Bounds from concavity in the extended Hubbard model on a branched chain with five sites per cell at n = 2/5

Spin-½ electrons move on an infinite one-dimensional lattice with sites A, B, C, D and E in each cell. Each cell's bonds, with the far end's cell offset in brackets, are of three types:
  α: A–C, A–D
  β: B–E
  γ: D–E, E–C(1)
Coordination numbers are 2 for A, C and D, 1 for B, and 3 for E.

  H = Σ_bonds [−t T_ij + V n_i n_j] + Σ_sites U d_i,

with T_ij = Σ_σ (c†_iσ c_jσ + h.c.), n_i = n_i↑ + n_i↓ and d_i = n_i↑ n_i↓. Here t = 1, V = 1.5 and U = 8. There are n = 2/5 electrons per site, or 2 per cell, and e is the ground-state energy per site. What do energy bounds at other values of U prove about w = ⟨∂H/∂U⟩ per site, in any ground state at U = 8?

Bounds on e and w are rounded outwards (lower ones down, upper ones up). Gaps come from the printed numbers.

Here w = 0.2⟨d_i on A⟩ + 0.2⟨d_i on B⟩ + 0.4⟨d_i on C and D⟩ + 0.2⟨d_i on E⟩, averaged over equivalent terms. The ground state at U = 8 is a trial state at any other U, so e(U) ≤ e(8) + (U − 8)w. A lower bound at a larger U therefore limits w from below, and one at a smaller U from above.

Lower bounds come from Anderson's argument. In a symmetry-averaged state equivalent terms have equal means, so one cell of H − μ Σ n_i has the same mean as any cluster operator h with the same total coefficient for each type of term. That mean is at least the lowest level of h over all particle numbers. The equivalent sites are C ~ D. The coefficients are optimized on the sites A0 B0 D0 E0, and then on A0 B0 C0 D0 E0 A1 C1 D1, there with T_ij and S_i·S_j allowed on further pairs (S_i the spin at i), in 6 s a point. Sites are named by position, so B1 is site B of cell 1. Upper bounds are from matrix-product states of bond dimension up to 56. The gap between the two is given relative to the energy that the upper bound gains over uncorrelated sites, filled at random so as to minimize just the on-site terms.

At U = 8, with sites numbered from 1 as listed, the coefficients on four sites, at μ = −0.38, round to
  h = −2 T_13 − T_24 − 2 T_34 + 8 d_1 + 8 d_2 + 16 d_3 + 8 d_4 + 3 n_1 n_3 + 1.5 n_2 n_4 + 3 n_3 n_4 + 0.38 n_1 + 0.38 n_2 + 0.76 n_3 + 0.38 n_4.
With 0, 1, 2, … electrons the lowest levels are about 0.00, −2.370, −2.366, −0.09, 5.68, 15.60, 27.32, 44.44, 73.80. The proved minimum gives e ≥ [−2.3704 − 0.38 × 2]/5 ≥ −0.6261. A separate certificate, not shown, has less rounded coefficients, and its own minimum over all particle numbers gives −0.6257.

At U = 16, the coefficients on four sites, at μ = −0.26, round to
  h = −2 T_13 − T_24 − 2 T_34 + 16 d_1 + 16 d_2 + 32 d_3 + 16 d_4 + 3 n_1 n_3 + 1.5 n_2 n_4 + 3 n_3 n_4 + 0.26 n_1 + 0.26 n_2 + 0.52 n_3 + 0.26 n_4.
The levels are about 0.00, −2.543, −2.541, −0.06, 7.15, 24.84, 44.22, 67.70, 112.60. The proved minimum gives e ≥ [−2.5427 − 0.26 × 2]/5 ≥ −0.6126. A separate certificate with less rounded coefficients gives −0.6124.

The table's other lower bounds, including all those on 8 sites, come from separate certificates that are not shown. Unless stated otherwise, what follows uses the better lower bound in each row.
U | lower bound, 4 sites | lower bound, 8 sites | upper bound | uncorrelated sites | gap
0 | −0.7419 | −0.6693 | – | – | –
2 | −0.6774 | −0.6018 | – | – | –
4 | −0.6483 | −0.5721 | −0.5541 | 0.2400 | 2.3%
6 | −0.6339 | −0.5572 | – | – | –
8 | −0.6257 | −0.5487 | −0.5345 | 0.2400 | 1.8%
12 | −0.6169 | −0.5396 | – | – | –
16 | −0.6124 | −0.5348 | −0.5231 | 0.2400 | 1.5%
24 | −0.6078 | −0.5300 | – | – | –
32 | −0.6055 | −0.5275 | – | – | –

The chords from U = 8 are:
  to 0: w ≤ (−0.5345 + 0.6693)/8 ≤ 0.017
  to 2: w ≤ (−0.5345 + 0.6018)/6 ≤ 0.012
  to 4: w ≤ (−0.5345 + 0.5721)/4 ≤ 0.010
  to 6: w ≤ (−0.5345 + 0.5572)/2 ≤ 0.012
  to 12: w ≥ (−0.5396 + 0.5345)/4 ≥ −0.002
  to 16: w ≥ (−0.5348 + 0.5345)/8 ≥ −0.001
  to 24: w ≥ (−0.5300 + 0.5345)/16 ≥ 0.000
  to 32: w ≥ (−0.5275 + 0.5345)/24 ≥ 0.000
So 0.000 ≤ w ≤ 0.010, from U = 32 and 4. The trial state has 0.003 (uncertified). With four sites the range is −0.003 to 0.024. The short chord to 12 is not the best, and over so small a step the gap 0.0142 amounts to 0.0036 in w. The lower limit adds nothing to the obvious w ≥ 0.

At U = 4 the best chords go to 12 and 2: w ≥ (−0.5396 + 0.5541)/8 ≥ 0.001 and w ≤ (−0.5541 + 0.6018)/2 ≤ 0.024, against 0.009 in the trial state.
At U = 16 the best chords go to 32 and 8: w ≥ (−0.5275 + 0.5231)/16 ≥ −0.001 and w ≤ (−0.5231 + 0.5487)/8 ≤ 0.004, against 0.001 in the trial state.
These two ranges overlap, so they do not prove that w changes at all. Concavity also fills in the table: e(10) is at least the average of −0.5487 and −0.5396, so at least −0.5442, and at most −0.5345 + 2 × (0.010) ≤ −0.5145.